Bounds on the charge gap of benzocyclooctatetraene in the extended Hubbard model

The molecule is C₁₂H₁₀, with the SMILES C1=CC=Cc2ccccc2C=C1. Its 12 carbons, numbered in that order, have one π orbital each, and the 13 bonds are 1–2–…–12, 1–12 and 5–10. The Hamiltonian is H = −t Σ hᵢⱼ + U Σ nᵢ↑nᵢ↓ + V Σ (nᵢ − 1)(nⱼ − 1), where hᵢⱼ = Σσ (c†ᵢσ cⱼσ + h.c.) hops along a bond. Here t = 1, U = 3 and V = 0.5 on the bonds, so energies are in units of t.

E(N) is the lowest energy of this finite lattice model with N π electrons and any spin. We bound Δ = E(13) + E(11) − 2E(12), the model's ionization energy less its electron affinity.

Bounds are rounded outwards (lower ones down, upper ones up). Differences and percentages come from the printed numbers.

The Hückel levels are ±2.2831, ±1.7519, ±1.5140, ±1.2514, ±0.9164 and ±0.1440, so 12 free electrons close a shell below a gap of 0.2880. Atom by atom, the frontier orbitals are (0.35, 0.35, −0.30, −0.39, 0.24, 0.18, −0.21, −0.21, 0.18, 0.24, −0.39, −0.30) at −0.1440 and (0.35, −0.35, −0.30, 0.39, 0.24, −0.18, −0.21, 0.21, 0.18, −0.24, −0.39, 0.30) at 0.1440. The interaction alone is least for occupations such as 111111111110, 111111111111 and 211111111111, with 11, 12 and 13 electrons. The graph is bipartite, so particle–hole symmetry gives E(13) = E(11) + 3.

energy | N = 11 | N = 12 | N = 13 | second difference
free electrons | −15.5776 | −15.7216 | −15.5776 | 0.2880
least interaction energy | 0 | 0 | 3 | 3
best determinant found (upper bounds) | −9.325 | −8.538 | −6.325 | 1.426
Lanczos vector (upper bounds) | −10.467 | −9.549 | −7.467 | 1.164

The Lanczos vectors have spins 1/2, 0 and 1/2. To prove Δ > 0, lower bounds on E(11) and E(13) must add up to more than 2×(−9.549) = −19.098. For each N we minimize ⟨H⟩ over moments for which ⟨A†B⟩ is a positive semidefinite matrix and ⟨A†(Σnᵢ − N)⟩ = 0, averaging over the symmetry (1↔2, 3↔12, 4↔11, 5↔10, 6↔9, 7↔8), and verify the dual solution in interval arithmetic. For N = 11 and 13 every multiplet has a member with total Sᶻ = ½, so that is fixed too. Rung 0 draws A and B from 1, cᵢσ, nᵢ, nᵢ↑nᵢ↓, cᵢ↑cᵢ↓ and the spins Sᵢ, and each later rung adds a family, all together with adjoints, spin-rotated images and i ↔ j.

rung | added | most moments | seconds | E(11) ≥ | E(12) ≥ | E(13) ≥ | Δ ≥ | Δ ≤
0 | – | 468 | 1.0 | −16.011 | −15.722 | −13.011 | −9.924 | 13.510
1 | nᵢ↓cᵢ↑ on the 12 atoms | 672 | 1.6 | −12.566 | −11.490 | −9.566 | −3.034 | 5.046
2 | c†ᵢσ cⱼσ′ and cᵢσ cⱼσ′ on the 13 bonds | 1984 | 22 | −11.570 | −10.601 | −8.570 | −1.042 | 3.268
3 | Sᶻᵢcⱼ↑ + S⁻ᵢcⱼ↓ on the 13 bonds | 2762 | 42 | −11.207 | −10.125 | −8.207 | −0.316 | 2.316
4 | nᵢcⱼ↑ on the 13 bonds | 4068 | 109 | −11.041 | −9.996 | −8.041 | 0.016 | 2.058

Rung 4 is the first to prove Δ > 0. By the last, 12 electrons are favoured over both 11 and 13 for every chemical potential between −9.549 + 11.041 = 1.492 and −8.041 + 9.549 = 1.508. The last brackets on the three energies are 0.574, 0.447 and 0.574 wide, which makes that on Δ 2.042 wide, or 175% of the trial states' |Δ|.

Rung 3 gives these bounds when it is told less about the sector.

rung 3 with | E(11) ≥ | E(12) ≥ | E(13) ≥ | Δ ≥ | Δ ≤
no condition on Sᶻ | −11.297 | −10.125 | −8.297 | −0.496 | 2.316
only ⟨Σnᵢ⟩ = N | −11.297 | −10.125 | −8.297 | −0.496 | 2.316

These are some of the last rung's uncertified moments, with the symmetry-averaged trial states' in brackets.

moment | N = 11 | N = 12 | N = 13
⟨n₁⟩ | 0.906 (0.890) | 1.000 (1.000) | 1.094 (1.110)
⟨n₃⟩ | 0.914 (0.908) | 1.000 (1.000) | 1.086 (1.092)
⟨n₄⟩ | 0.898 (0.878) | 1.000 (1.000) | 1.102 (1.122)
⟨n₅⟩ | 0.924 (0.935) | 1.000 (1.000) | 1.076 (1.065)
⟨n₆⟩ | 0.929 (0.948) | 1.000 (1.000) | 1.071 (1.052)
⟨n₇⟩ | 0.929 (0.941) | 1.000 (1.000) | 1.071 (1.059)
Σ⟨nᵢ↑nᵢ↓⟩ | 1.351 (1.567) | 1.728 (1.811) | 2.351 (2.567)

For other values of V rung 2 gives:

V | E(11) | E(12) | E(13) | Δ ≥ | trial Δ | Δ ≤
0 | [−10.795, −9.750] | [−9.811, −8.809] | [−7.795, −6.750] | −0.972 | 1.118 | 3.122
0.375 | [−11.361, −10.272] | [−10.388, −9.352] | [−8.361, −7.272] | −1.018 | 1.160 | 3.232
0.75 | [−12.020, −10.893] | [−11.066, −9.975] | [−9.020, −7.893] | −1.090 | 1.164 | 3.346
1.5 | [−13.913, −12.631] | [−13.044, −11.713] | [−10.913, −9.631] | −1.400 | 1.164 | 3.826
3 | [−24.696, −22.248] | [−25.240, −24.623] | [−21.696, −19.248] | 2.854 | 7.750 | 8.984